Density-matrix bounds for the prop-2-eniminium ion (H₂CCHCHNH₂⁺) as it twists about C1–C2, (4e, 4o)

The model geometry is planar Cs, with these bond lengths in Å: C1–C2 1.34; C2–C3 1.42; C3–N 1.29; C1–H1 1.08; C1–H2 1.08; C2–H3 1.08; C3–H4 1.09; N–H5 1.02; N–H6 1.02. Angles: C3–C2–C1 122°, N–C3–C2 124°, H3–C2–C1 121°, H1–C1–C2 121°, H2–C1–C2 122°, H4–C3–C2 118°, H5–N–C3 121°, H6–N–C3 122°. Dihedrals: N–C3–C2–C1 180°, C3–C2–C1–H1 180°, H5–N–C3–C2 0°. From there the two halves turn rigidly about C1–C2, until the dihedral H1–C1–C2–C3 is θ = 180°, 160°, 140°, 125°, 110°, 100° and 90°. At each point H is the Coulomb Hamiltonian of 4 electrons in the 4 natural orbitals of a singlet CASSCF/6-31G solution, with 13 inner orbitals kept full. This finite model is defined by its integrals in double precision, and its lower bounds say nothing about the continuum.

Orbitals at 180° (main atomic weights):
1: π(C2–C3, C3–N); N 2p 51%, C3 2p 35%
2: π(C1–C2); C2 2p 42%, C1 2p 37%
3: π*(C1–C2); C1 2p 53%, C2 2p 21%
4: π*(C2–C3, C3–N); C3 2p 47%, C2 2p 24%

E(θ) is H's lowest singlet eigenvalue, in millihartree (mEh) from −171.228 hartree. The correlation energy will mean its depth below Φ, the closed-shell determinant of these orbitals with most weight in that state (or the lowest, where none has any). How do the lower bounds hold up along this path, and do MP2 or coupled cluster fall below them?

Energy bounds are rounded outwards (lower ones down, upper ones up), and MP2, CCSD and CCSD(T) energies towards E. The bounds' gaps, and the percentages that follow, come from the printed numbers, and are rounded up where marked ≤.

⟨H⟩ is linear in the one- and two-electron density matrices (the moments), so its minimum under conditions that every state obeys is a lower bound, here certified in interval arithmetic. The minimizing moments are called the optimum. With annihilators a, occupations n = a†a and their total N, ⟨B†B⟩ ≥ 0 for any linear combination B of monomials aa (D), a†a† (Q) or a†a (G). For aaa (T1) or a†aa (T2), the three-electron terms cancel in ⟨B†B + BB†⟩ ≥ 0. The moments are spin-invariant, and obey the sum rules ⟨X(N − 4)⟩ = ⟨XS_z⟩ = 0 for X = 1 or a†a.

Full CI gives the trial state Ψ, which is numerically exact, so the gaps below are the lower bounds' own slack.
θ | natural occupations | weight of Φ | correlation energy | E ≤
180° | 1.95 1.91 0.10 0.04 | 0.93 | 53.1 | −53.573
160° | 1.95 1.90 0.10 0.04 | 0.93 | 53.7 | −46.025
140° | 1.95 1.88 0.12 0.04 | 0.92 | 55.8 | −23.933
125° | 1.95 1.84 0.16 0.04 | 0.90 | 59.6 | 0.936
110° | 1.95 1.72 0.28 0.05 | 0.84 | 69.4 | 30.084
100° | 1.95 1.48 0.52 0.05 | 0.72 | 87.5 | 47.682
90° | 1.95 1.01 1.00 0.05 | < 0.01 | 148 | 55.542
At 90°, Φ's low weight depends on the choice of orbitals: Ψ's leading configuration has two open shells, and mixing those gives a closed-shell determinant with at least half that configuration's weight.
At 90°, Φ is a poor reference. It may lie well above the Hartree–Fock determinant, which would make the relative gaps there look smaller.

Lower bounds, with each gap as a share of the correlation energy:
θ | DQ | DQG | DQG+T1 | DQG+T1+T2
180° | −69.80 (31%) | −55.383 (3.4%) | −53.590 (0.032%) | −53.574 (≤ 0.0019%)
160° | −62.17 (30%) | −47.891 (3.5%) | −46.043 (0.034%) | −46.026 (≤ 0.0019%)
140° | −39.91 (29%) | −25.99 (3.7%) | −23.951 (0.032%) | −23.934 (≤ 0.0018%)
125° | −15.17 (27%) | −1.37 (3.9%) | 0.917 (0.032%) | 0.935 (≤ 0.0017%)
110° | 11.92 (26%) | 27.55 (3.7%) | 30.068 (0.023%) | 30.083 (≤ 0.0015%)
100° | 24.8 (26%) | 45.31 (2.7%) | 47.674 (0.0091%) | 47.681 (≤ 0.0012%)
90° | 28.7 (18%) | 53.848 (1.1%) | 55.541 (≤ 0.00068%) | 55.541 (≤ 0.00068%)
mean seconds | 0.02 | 0.03 | 0.04 | 0.1

Next is the DQG optimum, uncertified. An eigenvalue is the least value of a condition's mean square over B with coefficients of norm 1 (– if above −10⁻⁵).
θ | DQG gap | largest difference from Ψ's occupations | T1 eigenvalue | T2 eigenvalue | gap closed by T1
180° | 1.810 | 0.0045 | −0.0057 | −0.0097 | 99.1%
160° | 1.866 | 0.0046 | −0.0059 | −0.010 | 99.0%
140° | 2.057 | 0.0051 | −0.0064 | −0.011 | 99.1%
125° | 2.306 | 0.0056 | −0.0069 | −0.012 | 99.2%
110° | 2.534 | 0.0059 | −0.0076 | −0.012 | 99.4%
100° | 2.372 | 0.016 | −0.0087 | −0.013 | 99.7%
90° | 1.694 | 0.0047 | −0.012 | −0.016 | 99.9%

At 180°, Ψ has the leading weights |2200⟩ 0.930, |2020⟩ 0.034, |1111⟩ 0.013 (digits are occupations of that point's natural orbitals, in order). The DQG optimum violates T1, for example on orbitals 1 [π(C2–C3, C3–N)], 2 [π(C1–C2)] and 4 [π*(C2–C3, C3–N)]. Take B₁ = a₄↑a₂↑a₁↓ and B₂ = a₄↓a₂↑a₁↑ (braces are anticommutators).
rounded mean of | Ψ | DQG
{B₁†, B₁} = n₁↓n₂↑n₄↑ + (1−n₁↓)(1−n₂↑)(1−n₄↑) = 1 − n₁↓ − n₂↑ − n₄↑ + n₁↓n₂↑ + n₁↓n₄↑ + n₂↑n₄↑ | 0.0052 | 0.0011
{B₂†, B₂} = n₁↑n₂↑n₄↓ + (1−n₁↑)(1−n₂↑)(1−n₄↓) | 0.0006 | 0.0005
{B₁†, B₂} = [n₂↑ + (1−n₂↑)]a†₁↓a†₄↑a₄↓a₁↑ = a†₁↓a†₄↑a₄↓a₁↑ | 0.0015 | 0.0033
In the last column the cross term's size exceeds the Cauchy–Schwarz limit √(0.0011×0.0005) = 0.0007. For B = B₁ − B₂, ⟨B†B + BB†⟩ = 0.0011 + 0.0005 − 2×0.0033 = −0.0050, against 0.0028 in Ψ. Alone, this 2×2 block gives E ≥ −55.122, closing 14% of the gap.

At 110°, where the DQG gap is largest in mEh, Ψ has the leading weights |2200⟩ 0.838, |2020⟩ 0.130, |1111⟩ 0.011. The DQG optimum violates T1, for example on orbitals 1 [π(C3–N)], 2 [π(C–C)], 3 [mixed] and 4 [π*(C2–C3, C3–N)]. Take B₁ = a₄↓a₄↑a₃↑, B₂ = a₃↑a₂↓a₂↑ and B₃ = a₄↑a₁↓a₁↑, with {B₂†, B₃} = 0.
rounded mean of | Ψ | DQG
{B₁†, B₁} = n₃↑n₄↑n₄↓ + (1−n₃↑)(1−n₄↑)(1−n₄↓) = 1 − n₃↑ − n₄↑ − n₄↓ + n₃↑n₄↑ + n₃↑n₄↓ + n₄↑n₄↓ | 0.8402 | 0.8543
{B₂†, B₂} = n₂↑n₂↓n₃↑ + (1−n₂↑)(1−n₂↓)(1−n₃↑) | 0.0042 | 0.0034
{B₃†, B₃} = n₁↑n₁↓n₄↑ + (1−n₁↑)(1−n₁↓)(1−n₄↑) | 0.0045 | 0.0029
{B₁†, B₂} = [n₃↑ + (1−n₃↑)]a†₄↑a†₄↓a₂↓a₂↑ = a†₄↑a†₄↓a₂↓a₂↑ | −0.0293 | −0.0586
{B₁†, B₃} = −[n₄↑ + (1−n₄↑)]a†₃↑a†₄↓a₁↓a₁↑ = −a†₃↑a†₄↓a₁↓a₁↑ | 0.0456 | 0.0490
For B = B₁ + 6B₂ − 5B₃, the last column gives ⟨B†B + BB†⟩ = 0.8543 + 36×0.0034 + 25×0.0029 − 12×0.0586 − 10×0.0490 = −0.1440, against 0.2963 in Ψ. Alone, this 3×3 block gives E ≥ 27.95, closing 16% of the gap.

At 90°, Ψ has the leading weights |2110⟩ 0.964, |1111⟩ 0.015, |0112⟩ 0.014. The DQG optimum violates T1, for example on orbitals 1 [π(C3–N)], 2 [mixed] and 4 [π*(C2–C3, C3–N)]. Take B₁ = a₄↑a₁↓a₁↑ and B₂ = a₄↑a₂↑a₁↓.
rounded mean of | Ψ | DQG
{B₁†, B₁} = n₁↑n₁↓n₄↑ + (1−n₁↑)(1−n₁↓)(1−n₄↑) = 1 − n₁↑ − n₁↓ − n₄↑ + n₁↑n₁↓ + n₁↑n₄↑ + n₁↓n₄↑ | 0.0027 | 0.0011
{B₂†, B₂} = n₁↓n₂↑n₄↑ + (1−n₁↓)(1−n₂↑)(1−n₄↑) | 0.0026 | −0.0004
{B₁†, B₂} = −[n₁↓n₄↑ − (1−n₁↓)(1−n₄↑)]a†₁↑a₂↑ = (1 − n₁↓ − n₄↑)a†₁↑a₂↑ | 0.0021 | 0.0029
The last column's −0.0004 for B₂ is already impossible, and the cross term makes it worse. For B = B₁ − B₂, ⟨B†B + BB†⟩ = 0.0011 − 0.0004 − 2×0.0029 = −0.0051, against 0.0011 in Ψ. Alone, this 2×2 block, the better of two tried, gives E ≥ 54.132, closing 17% of the gap.

MP2, CCSD (iterated from the CISD amplitudes) and CCSD(T) are floating-point values for the same H, on the restricted Hartree–Fock solution that Φ relaxes to. A value below a lower bound is marked with the first rung that shows it. A – means that the method was not run, the reference being too poor, or did not converge. Unmarked values lie above E.
θ | HOMO–LUMO gap (hartree) | MP2 | CCSD | CCSD(T)
180° | 0.51 | −31.2 | −53.28 | −53.482
160° | 0.50 | −23.1 | −45.72 | −45.930
140° | 0.48 | 0.8 | −23.57 | −23.825
125° | 0.44 | 28.8 | 1.41 | 1.059
110° | 0.38 | 66.0 | 30.81 | 30.187
100° | 0.33 | 98.0 | 48.80 | 47.47 < DQG+T1
90° | – | – | – | –
CCSD(T) is below this H's exact energy at 100°, by at least 47.681 − 47.47 = 0.211 mEh (0.24% of the correlation energy).

One point's lower bound and another's upper bound enclose E(90°) − E(180°), which the trial energies put at 109.115.
conditions | at least | at most | width over that
DQG | 53.848 − (−53.573) = 107.421 | 55.542 − (−55.383) = 110.925 | 3.2%
DQG+T1 | 55.541 − (−53.573) = 109.114 | 55.542 − (−53.590) = 109.132 | 0.016%
DQG+T1+T2 | 55.541 − (−53.573) = 109.114 | 55.542 − (−53.574) = 109.116 | 0.0018%
DQG proves that 180° is the lowest of these points in this orbital space, whereas DQ cannot rule out 160°.